Certified bond orders and charges of a 10-site piece of the triangular lattice in the extended Hubbard model

The sites, with one orbital each, lie on a triangular grid:

   1   2
 3   4   5   6
   7       8
 9  10

The 15 nearest-neighbour bonds are 1–2, 3–4–5–6, 9–10, 1–3, 1–4, 2–4, 2–5, 3–7, 4–7, 5–8, 6–8, 7–9 and 7–10. The Hamiltonian is H = −t Σ hᵢⱼ + U Σ nᵢ↑nᵢ↓ + V Σ (nᵢ − 1)(nⱼ − 1), where hᵢⱼ = Σσ (c†ᵢσ cⱼσ + h.c.) hops along a bond. Here t = 1, U = 1 and V = 0.5 on the bonds, so energies are in units of t.

Consider the lowest state of this finite lattice model with 10 electrons and total spin S = Sᶻ = 0, or the equal mixture if there are several. We bound its expectation values of 12 local operators X, such as h₆₈, n₁, n₄↑n₄↓ and S₆·S₈. A bond's order is ⟨hᵢⱼ⟩/2.

Bounds are rounded outwards (lower ones down, upper ones up, after a tiny safety margin that can shift even round values). Ratios and percentages come from the printed numbers.

The one-electron levels are −3.404, −2.170, −1.609, −0.311, 0.400, 1 (twice), 1.481, 1.543 and 2.070, so 10 free electrons close a shell below a gap of 0.600. A Lanczos vector of spin 0 over 63,504 determinants shows that the lowest singlet has ⟨H⟩ ≤ −12.6958, against −12.6084 for the best determinant found, a correlation energy of 0.0874. So that singlet's ⟨X⟩ lies between the least and greatest values over all moments that obey its ceiling on ⟨H⟩, make ⟨A†B⟩ a positive semidefinite matrix, and have ⟨A†Z⟩ = 0 for Z = Σnᵢ − 10 and the total Sᶻ and S⁺. They are also invariant under spin rotations and the eight permutations of the sites that preserve H. A and B run over 1, cᵢσ, nᵢ, nᵢ↑nᵢ↓, cᵢ↑cᵢ↓ and the spins Sᵢ and the families below, together with adjoints, spin-rotated images and i ↔ j.

level | added | moments | ⟨H⟩ ≥ | room under the ceiling | room/correlation energy | seconds for all X
1 | nᵢ↓cᵢ↑ on the 10 sites | 172 | −13.5775 | 0.8817 | 1009% | 1.9
2 | c†c and cc on all 45 pairs (the D, Q and G conditions) | 861 | −12.7157 | 0.0199 | 23% | 48
3 | Sᶻᵢcⱼ↑ + S⁻ᵢcⱼ↓ on the 15 bonds; nᵢcⱼ↑ on the 15 bonds; c†ⱼ↓cᵢ↑cᵢ↓ on the 15 bonds | 1907 | −12.7060 | 0.0102 | 12% | 180
4 | stationarity conditions, ⟨[H, A†B]⟩ = 0, true of any eigenstate, for A and B of the form cᵢ↑ or nᵢ↓cᵢ↑ | 1937 | −12.7057 | 0.0099 | 11% | 150

Each end of each interval on ⟨X⟩ has its own verified certificate.

X | free electrons | level 1 | level 2 | level 3 | level 4 | symmetry-averaged trial state
h₁₂ | 0.997 | [−0.03, 1.42] | [0.90, 1.16] | [0.948, 1.122] | [1.021, 1.057] | 1.041
h₁₄ | 0.053 | [−0.97, 1.54] | [−0.04, 0.36] | [0.0191, 0.3020] | [0.1336, 0.1877] | 0.1561
h₂₄ | 0.844 | [−0.06, 1.28] | [0.69, 0.90] | [0.726, 0.871] | [0.783, 0.818] | 0.802
h₂₅ | 0.995 | [0.16, 1.63] | [0.92, 1.15] | [0.960, 1.115] | [1.019, 1.057] | 1.043
h₆₈ | 1.721 | [0.47, 1.99] | [1.700, 1.814] | [1.7212, 1.8012] | [1.7435, 1.7732] | 1.7671
h₆₈ − h₁₄ | 1.668 | [−0.59, 2.73] | [1.40, 1.81] | [1.4607, 1.7456] | [1.5677, 1.6336] | 1.6110
n₁ | 1.458 | [0.40, 1.91] | [1.24, 1.50] | [1.284, 1.460] | [1.352, 1.391] | 1.376
n₄ | 0.915 | [0.24, 1.61] | [0.72, 0.96] | [0.7548, 0.9171] | [0.8209, 0.8506] | 0.8343
n₁↑n₁↓ | 0.532 | [−0.01, 0.92] | [0.360, 0.546] | [0.390, 0.522] | [0.434, 0.476] | 0.460
n₄↑n₄↓ | 0.209 | [−0.01, 0.70] | [0.110, 0.224] | [0.1281, 0.2051] | [0.1565, 0.1779] | 0.1662
S₁·S₄ | −0.0003 | [−0.65, 0.65] | [−0.034, 0.034] | [−0.019, 0.023] | [−0.018, 0.021] | 0.003
S₆·S₈ | −0.278 | [−0.68, 0.68] | [−0.370, −0.298] | [−0.3581, −0.3045] | [−0.3345, −0.3223] | −0.3309

Level 2 proves that ⟨h₆₈⟩ > ⟨h₁₄⟩ and that the interaction lowers ⟨S₆·S₈⟩. Level 3 proves that the interaction lowers ⟨n₄↑n₄↓⟩. Subtracting level 4's intervals of h₆₈ and h₁₄ would give [1.5558, 1.6396], 1.27 times as wide as bounding the difference itself. Stationarity narrows the intervals by 7% for S₁·S₄ up to 82% for n₄.

A worse trial state raises the ceiling. At level 3 the interval for h₁₄ then grows like this:

ceiling raised by | room | interval | width/√room
0 | 0.0102 | [0.0191, 0.3020] | 2.8
0.01 | 0.0202 | [−0.0377, 0.3607] | 2.8
0.03 | 0.0402 | [−0.1176, 0.4445] | 2.8
0.2 | 0.2102 | [−0.4609, 0.8203] | 2.8

From the first row to the third, the width goes as the room to the power 0.50, near the ½ expected if the least energy at fixed ⟨X⟩ is quadratic in ⟨X⟩.